A quantum Hall bilayer at total filling 2/3 of the lowest Landau level, with bare Coulomb repulsion

Spin-polarized electrons, half in each of two infinite planes, are confined to the lowest Landau level, at total filling ν = 2/3, with no tunnelling. Lengths are in magnetic lengths ℓ, and energies in e²/ℓ. The pair potential is v(r) = 1/r, with transform v̂(k) = 2π/k. Between the layers it is v_o = v(√(r² + d²)), for separations d = 0.3, 0.8 and 3. We bound ε, the least interaction energy per particle less the uniform mean field, in this projected model.

Bounds are rounded outwards: lower ones and their terms down, and upper ones (the trial states' energies) up. Gaps and percentages come from the printed numbers.

A particle has on average aₘ ≥ 0 partners of relative angular momentum m in its own layer, and bₘ ≥ 0 in the other. The guiding centres Rⱼ have three nonnegative structure factors s = ⟨|Σⱼσⱼ exp(ik·Rⱼ)|²⟩/N, averaged over angles. In s₊, σ = 1 and the mean density's peak is removed; in s₋, σ = ±1 by layer; and in sₓ, σ flips the layer. With [f] = ∫s f exp(−x/2) dx, x = k² and Laguerre's Lₘ(x),

aₘ = 2/3 − 2(−1)ᵐ + ([Lₘ]₊ + [Lₘ]₋)/2, bₘ = 2/3 + ([Lₘ]₊ − [Lₘ]₋)/2, [Lₘ]ₓ = (−1)ᵐ(2 − bₘ).

The last relation holds because swapping a pair's labels is, by the statistics, swapping its positions. Likewise aₘ = 0 for even m. With U_± = (v̂ ± v̂_o)/(8π), ε = ε₀ + ([U₊]₊ + [U₋]₋)/2, where ε₀ = −½∫(U₊ + U₋) exp(−x/2) dx = −0.62666, rounded down. Since s ≥ 0, any W ≤ U has [W] ≤ [U], and any Y ≥ 0 has [Y] ≥ 0. A certificate is a W whose moment the constraints bound from below. Interval arithmetic proves each inequality for all x > 0.

d = 0.3.
W₊ = 0.2285L₀ + 0.0155L₁ = 0.244 − 0.0155x ≤ U₊
W₋ = 0.0645L₀ + 0.0035L₁ = 0.068 − 0.0035x ≤ U₋

x | 0.5 | 1 | 2 | 4 | 6 | 10 | 15
U₊ | 0.6395 | 0.4352 | 0.2924 | 0.1936 | 0.1510 | 0.1097 | 0.0847
W₊ | 0.2363 | 0.2285 | 0.2130 | 0.1820 | 0.1510 | 0.0890 | 0.0115
U₋ | 0.0676 | 0.0648 | 0.0611 | 0.0564 | 0.0531 | 0.0484 | 0.0444
W₋ | 0.0663 | 0.0645 | 0.0610 | 0.0540 | 0.0470 | 0.0330 | 0.0155

So [W₊]₊ + [W₋]₋ = 0.548 − 0.488ν + 0.164b₀ + 0.019a₁ + 0.012b₁, and ε ≥ −0.6267 + 0.1113 = −0.5154.

d = 0.8.
W₊ = 0.182L₀ + 0.0135L₁ = 0.1955 − 0.0135x ≤ U₊
W₋ = 0.133L₀ + 0.0135L₁ = 0.1465 − 0.0135x ≤ U₋

x | 0.5 | 1 | 2.1 | 4 | 5.7 | 10 | 15
U₊ | 0.5544 | 0.3623 | 0.2266 | 0.1502 | 0.1202 | 0.0854 | 0.0675
W₊ | 0.1888 | 0.1820 | 0.1672 | 0.1415 | 0.1186 | 0.0605 | −0.0070
U₋ | 0.1527 | 0.1377 | 0.1184 | 0.0998 | 0.0892 | 0.0728 | 0.0616
W₋ | 0.1398 | 0.1330 | 0.1182 | 0.0925 | 0.0696 | 0.0115 | −0.0560

So [W₊]₊ + [W₋]₋ = 0.576 − 0.391ν + 0.049b₀ + 0.027a₁, and ε ≥ −0.6267 + 0.1576 = −0.4691.

d = 3.
W₊ = 0.19L₀ + 0.025L₁ = 0.215 − 0.025x ≤ U₊
W₋ = W₊ ≤ U₋

x | 0.5 | 1 | 2 | 3 | 3.1 | 4 | 7 | 10
U₊ | 0.3959 | 0.2624 | 0.1793 | 0.1451 | 0.1427 | 0.1253 | 0.0945 | 0.0791
W₊ | 0.2025 | 0.1900 | 0.1650 | 0.1400 | 0.1375 | 0.1150 | 0.0400 | −0.0350
U₋ | 0.3112 | 0.2376 | 0.1742 | 0.1435 | 0.1413 | 0.1247 | 0.0945 | 0.0791

So [W₊]₊ + [W₋]₋ = 0.66 − 0.43ν + 0.05a₁, and ε ≥ −0.62666 + 0.18666 = −0.44000.

Upper bounds come from Hartree–Fock states. In a coherent one every electron is in the layers' even superposition, and in a staggered one each layer has its own shifted copy of the pattern.

State | d = 0.3 | d = 0.8 | d = 3
coherent uniform occupation | −0.375 | −0.330 | −0.2596
coherent stripes | −0.451 (period 4.3) | −0.402 (period 4.4) | −0.3181 (period 4.5)
coherent triangular Wigner crystal | −0.464 (of holes) | −0.415 (of holes) | −0.3273 (of holes)
coherent triangular crystal of 2-particle bubbles | −0.447 (of holes) | −0.400 (of holes) | −0.3175 (of holes)
staggered stripes | −0.446 (period 8.8) | −0.395 (period 7) | −0.3616 (period 4.4)
staggered triangular Wigner crystal | −0.406 | −0.396 | −0.3887
staggered square Wigner crystal | −0.420 | −0.402 | −0.3864

Optimized lower bounds follow, first from the pair constraints up to a given m, and last with one group of them left out.

Constraints | d = 0.3 | d = 0.8 | d = 3 | Time
s ≥ 0 alone | −0.627 | −0.627 | −0.6267 | –
m ≤ 1 | −0.516 | −0.469 | −0.4348 | 0.06 s
m ≤ 3 | −0.516 | −0.469 | −0.4252 | 0.1 s
m ≤ 5 | −0.514 | −0.468 | −0.4251 | 0.1 s
m ≤ 7 | −0.513 | −0.467 | −0.4251 | 0.2 s
m ≤ 11 | −0.512 | −0.466 | −0.4244 | 0.3 s
m ≤ 15 | −0.512 | −0.466 | −0.4241 | 0.4 s
m ≤ 19 | −0.512 | −0.466 | −0.4241 | 0.5 s
m ≤ 19 without the statistics' zeros | −0.514 | −0.466 | −0.4250 | –
m ≤ 18 without aₘ ≥ 0 | −0.512 | −0.477 | −0.4548 | –
m ≤ 19 without bₘ ≥ 0 | −0.549 | −0.480 | −0.4246 | –
m ≤ 19 without sₓ ≥ 0 | −0.512 | −0.467 | −0.4241 | –

With gaps relative to the best trial energy:
At d = 0.3, −0.512 ≤ ε ≤ −0.464 (10%).
At d = 0.8, −0.466 ≤ ε ≤ −0.415 (12%).
At d = 3, −0.4241 ≤ ε ≤ −0.3887 (9.1%).

The first amplitudes at the relaxations' optima are uncertified, and 0 means under 0.0005.

m | 0 | 1 | 2 | 3 | 4 | 5 | 6 | 7
pseudopotential Vₘ in a layer | 0.886 | 0.443 | 0.332 | 0.277 | 0.242 | 0.218 | 0.200 | 0.186
d = 0.3, Vₘ across | 0.754 | 0.435 | 0.330 | 0.276 | 0.242 | 0.218 | 0.200 | 0.185
d = 0.3, aₘ | 0 | 0 | 0 | 2.30 | 0 | 0 | 0 | 1.76
d = 0.3, bₘ | 0 | 0.42 | 2.92 | 0.64 | 0 | 0 | 0 | 0.79
d = 0.8, Vₘ across | 0.594 | 0.402 | 0.317 | 0.269 | 0.237 | 0.214 | 0.197 | 0.183
d = 0.8, aₘ | 0 | 0 | 0 | 1.72 | 0 | 0.91 | 0 | 2.45
d = 0.8, bₘ | 0 | 0.46 | 2.98 | 0.77 | 0 | 0 | 0 | 0
d = 3, Vₘ across | 0.285 | 0.251 | 0.226 | 0.207 | 0.192 | 0.180 | 0.169 | 0.161
d = 3, aₘ | 0 | 0 | 0 | 0.39 | 0 | 4.98 | 0 | 0.78
d = 3, bₘ | 0 | 1.01 | 2.60 | 0 | 0 | 0.20 | 0 | 0.35